The order of the low levels of Li₂H⁵⁺ (isosceles triangle with apex angle 120°, R = 0.6 bohr)

Two electrons move in the continuum around fixed nuclei: Li(1) and H are each a distance R from Li(2), at an angle of 120°, where R = 0.6. In atomic units Ĥ = h₁ + h₂ + 1/r₁₂, with h = −∇²/2 − 3/r_Li(1) − 3/r_Li(2) − 1/r_H. Energies omit the nuclear repulsion, 3/0.6 + 9/0.6 + 3/1.039 ≈ 22.887. The point group is Cs, with Li(1) at (0.39, 0, 0), Li(2) at (−0.20, −0.11, 0) and H at (−0.59, 0.34, 0). Levels are numbered 1¹A′, 2¹A′, … in each sector. How much of their order can be proved?

Bounds are rounded outwards (lower ones down, upper ones up). Gaps come from the printed numbers.

The states of h below −1.94 are counted by the eigenvalues above 1 of its Birman–Schwinger kernel. Expanding that in 1518 Sturmians, with a bound on the rest, shows that eigenvalue number 15 is at most 0.93, so there are only 14: 10×a′ + 4×a″. Gaussian orbitals |i⟩ approximate those, and 5×a′ + 2×a″ more allow for correlation. Bounds on their residuals prove h ≥ Σ eᵢ|i⟩⟨i| − 1.94(1 − P), where P projects on all 21. These are the main ones used below, with their radius about the centre of charge, their mean inverse distance from each kind of centre (which shows where they sit) and their e:

orbital | √⟨r²⟩ | ⟨1/r_Li(1)⟩ | ⟨1/r_Li(2)⟩ | ⟨1/r_H⟩ | e
1a′ | 0.492 | 2.54 | 2.87 | 1.38 | −11.725
2a′ | 0.718 | 2.34 | 2.05 | 1.44 | −7.223
3a′ | 0.956 | 1.20 | 1.38 | 1.37 | −5.162
1a″ | 0.987 | 1.22 | 1.28 | 1.00 | −4.898
4a′ | 1.3 | 0.98 | 1.14 | 0.86 | −4.169
5a′ | 1.6 | 0.97 | 0.87 | 0.94 | −3.058

Without repulsion a configuration has its bare energy, the sum of its e. A state with an electron outside P is only known to lie above −11.725 − 1.94 = −13.665, a ceiling on every bound from these orbitals. Bazley's projection restores part of the repulsion: by Cauchy–Schwarz, 1/r₁₂ is at least the operator that is (Q r₁₂ Q)⁻¹ on a set Q of configurations and 0 elsewhere, so that replacement lowers every level. Here Q holds all 441 products, and the true Ĥ in the same space gives upper bounds (13 s). Each gap is relative to the level's distance below the one-electron ion at −11.724.

level | leading configuration (uncertified) | its bare energy | lower | upper | gap
1¹A′ | (1a′)² 99% | −11.725 − 11.725 = −23.450 | −21.583 | −21.447 | 1.4%
1³A′ | 1a′ 2a′ over 99% | −11.725 − 7.223 = −18.948 | −17.746 | −17.717 | 0.48%
2¹A′ | 1a′ 2a′ 97% | −11.725 − 7.223 = −18.948 | −17.161 | −16.997 | 3.1%
2³A′ | 1a′ 3a′ 98% | −11.725 − 5.162 = −16.887 | −15.844 | −15.813 | 0.76%
3¹A′ | 1a′ 3a′ 96% | −11.725 − 5.162 = −16.887 | −15.666 | −15.570 | 2.5%
1³A″ | 1a′ 1a″ 98% | −11.725 − 4.898 = −16.623 | −15.592 | −15.561 | 0.81%
1¹A″ | 1a′ 1a″ 97% | −11.725 − 4.898 = −16.623 | −15.439 | −15.357 | 2.3%
3³A′ | 1a′ 4a′ 98% | −11.725 − 4.169 = −15.894 | −15.061 | −15.045 | 0.48%
4¹A′ | 1a′ 4a′ 96% | −11.725 − 4.169 = −15.894 | −14.942 | −14.883 | 1.9%
4³A′ | 1a′ 5a′ 91% | −11.725 − 3.058 = −14.783 | −14.076 | −14.025 | 2.2%
5¹A′ | 1a′ 5a′ 95% | −11.725 − 3.058 = −14.783 | −14.026 | −13.934 | 4.2%

The same calculation puts every other level at −13.870 or above, so exactly 6·1 + 5·3 = 21 states lie lower, counting each level's spin and spatial degeneracy. The proved order is 1¹A′ < 1³A′ < 2¹A′ < 2³A′ < {3¹A′, 1³A″} < 1¹A″ < 3³A′ < 4¹A′ < {4³A′, 5¹A′}, with overlapping enclosures in braces.

Separate Temple–Lehmann bounds with correlated Gaussians narrow 1¹A′ to [−21.4553871, −21.4553395], 1³A′ to [−17.720369, −17.720100] and 1³A″ to [−15.566230, −15.565649]. That sharpens the order to 1¹A′ < 1³A′ < 2¹A′ < 2³A′ < 3¹A′ < 1³A″ < 1¹A″ < 3³A′ < 4¹A′ < {4³A′, 5¹A′}.

Where one configuration makes up at least half of both a triplet and a singlet of the same symmetry, the best of these enclosures test Hund's rule. The means are those of the pure configuration in each spin:

configuration | levels | ⟨r₁₂⟩ | ⟨1/r₁₂⟩ | singlet − triplet | lower level
1a′ 2a′ | 1³A′, 2¹A′ | 0.924, 0.655 | 1.25, 2.09 | [0.559100, 0.723369] | triplet
1a′ 3a′ | 2³A′, 3¹A′ | 1.06, 0.940 | 1.10, 1.40 | [0.147, 0.274] | triplet
1a′ 1a″ | 1³A″, 1¹A″ | 1.07, 0.958 | 1.09, 1.36 | [0.126649, 0.209230] | triplet
1a′ 4a′ | 3³A′, 4¹A′ | 1.33, 1.30 | 0.875, 1.08 | [0.103, 0.178] | triplet
1a′ 5a′ | 4³A′, 5¹A′ | 1.55, 1.54 | 0.784, 0.876 | [−0.001, 0.142] | undecided